Vibrational levels v = 0 to 7 of ²³Na¹³⁰Te

The ²Π state of ²³Na¹³⁰Te, not rotating and with electron spin ignored, is modelled in cm⁻¹ on the whole line by

H = −0.863 d²/dx² + V, V = 15600y² − 400y³ + 1900y⁴ + 1800y⁵ + 1300y⁶, y = 1 − e⁻ˣ < 1.

Here x = 1(r − 2.819) for a bond length r in Å, and the reduced mass 19.533 u gives the kinetic coefficient K = 0.863. V was fitted to CCSD(T)/def2-TZVPP energies from 2.50 to 3.28 Å (rms error 0.2 cm⁻¹ about its unrounded minimum) and made to keep a single well outside that range; the rounded numbers define H.

Enclose the eigenvalues E₀ < … < E₇. Could a single Morse curve have these 8 levels? All claims are about this model, not about experiment.

Bounds, including derived ones and any figure marked "at least", are rounded outwards (lower ones down, upper ones up). Unless stated otherwise, widths and differences come from the printed numbers.

A lower bound on E₇ from a trial function needs one on E₈ first. The Morse curve M = 15900(y − 0.0006)² − 12 lies under V, since V − M ≈ 11.99 + 19.08y − 300y² − 400y³ + 1900y⁴ + 1800y⁵ + 1300y⁶ is never negative for y ≤ 1 (Sturm's theorem). Its levels, 234.1388(v + ½) − 0.863(v + ½)² − 12, are lower bounds by the min–max principle: E₀ ≥ 104.8, E₁ ≥ 337.2, E₂ ≥ 567.9, E₃ ≥ 796.9, E₄ ≥ 1024.1, E₅ ≥ 1249.6, E₆ ≥ 1473.4, E₇ ≥ 1695.4 and E₈ ≥ 1915.8.

As trial functions take φ_v = exp(−(134.73 − v)x − 135.3e⁻ˣ) L_v^(269.46 − 2v)(270.6e⁻ˣ), with L a Laguerre polynomial. They are the eigenfunctions of a Morse curve close to 15798(y − 0.000517)², and their mean energies ε and variances σ² are rational. Kato's inequalities, ε − σ²/(β − ε) ≤ E_v ≤ ε + σ²/(ε − α) for E_(v−1) ≤ α < ε < β ≤ E_(v+1), pass each level's best bound so far to its neighbour. Going down, the first step is 1700.01861 − 9.8451/(1915.8 − 1700.01861) for E₇. Going up from E₀ ≤ 115.8903, the first step is 346.47817 + 2.3443/230.58787 for E₁.

v | ε | σ² | lower | upper
0 | 115.89027 | 1.214 | 115.8850 | 115.8903
1 | 346.47817 | 2.3443 | 346.4679 | 346.4884
2 | 575.61193 | 3.2823 | 575.5975 | 575.6263
3 | 803.30767 | 3.8858 | 803.2904 | 803.3248
4 | 1029.58110 | 4.1920 | 1029.5624 | 1029.5997
5 | 1254.44753 | 4.5865 | 1254.4270 | 1254.4680
6 | 1477.92187 | 5.9590 | 1477.8950 | 1477.9486
7 | 1700.01861 | 9.8451 | 1699.9729 | 1700.0630

Lehmann's method uses all functions at once: if (H − λ)(H − 1915.8) is negative on a j-dimensional space, at least j levels lie between λ and 1915.8, and as at most 8 lie below that, E_(8−j) > λ. Take exp(−(127.73 + k)x − 135.3e⁻ˣ) for k = 0, …, N − 1, which span φ₀ to φ₇ at N = 8. With Ritz values from above, the widths for some of the levels, in parts per million of the fundamental (230.6 cm⁻¹), are as follows. The first row is the table above, and the others are taken before rounding. Only the first row's time includes optimizing the exponents.

functions | E₀ | E₁ | E₃ | E₅ | E₆ | E₇ | time
one each | 23 | 89 | 150 | 180 | 230 | 390 | 900 ms
N = 8 | <0.001 | <0.001 | 0.83 | 18 | 46 | 180 | 7 ms
N = 12 | <0.001 | <0.001 | <0.001 | <0.001 | 0.0015 | 16 | 10 ms
N = 16 | <0.001 | <0.001 | <0.001 | <0.001 | <0.001 | <0.001 | 20 ms

For v = 4, ε is provably below E_v (by 0.00040), so the mean alone would have been a false upper bound. The best of these enclosures for ²³Na¹³⁰Te, rounded outwards, are:

v | E_v | E_v − 2E_(v−1) + E_(v−2)
0 | [115.88674, 115.88675] | –
1 | [346.47533, 346.47534] | –
2 | [575.61016, 575.61017] | [−1.45378, −1.45374]
3 | [803.30717, 803.30718] | [−1.43784, −1.43780]
4 | [1029.58150, 1029.58151] | [−1.42270, −1.42266]
5 | [1254.44748, 1254.44749] | [−1.40837, −1.40833]
6 | [1477.91869, 1477.91870] | [−1.39479, −1.39475]
7 | [1700.00797, 1700.00798] | [−1.38195, −1.38191]

A Morse spectrum has equal second differences, so these levels are not one. Extrapolating it from the lowest three gives 21E₂ − 35E₁ + 15E₀ for v = 7. That lies in [1699.47756, 1699.47827], and is too low by at least 0.52 cm⁻¹.

Gaps and ratios use the printed bounds unless stated. Intermediate decimals and uncertified values are each rounded from full precision.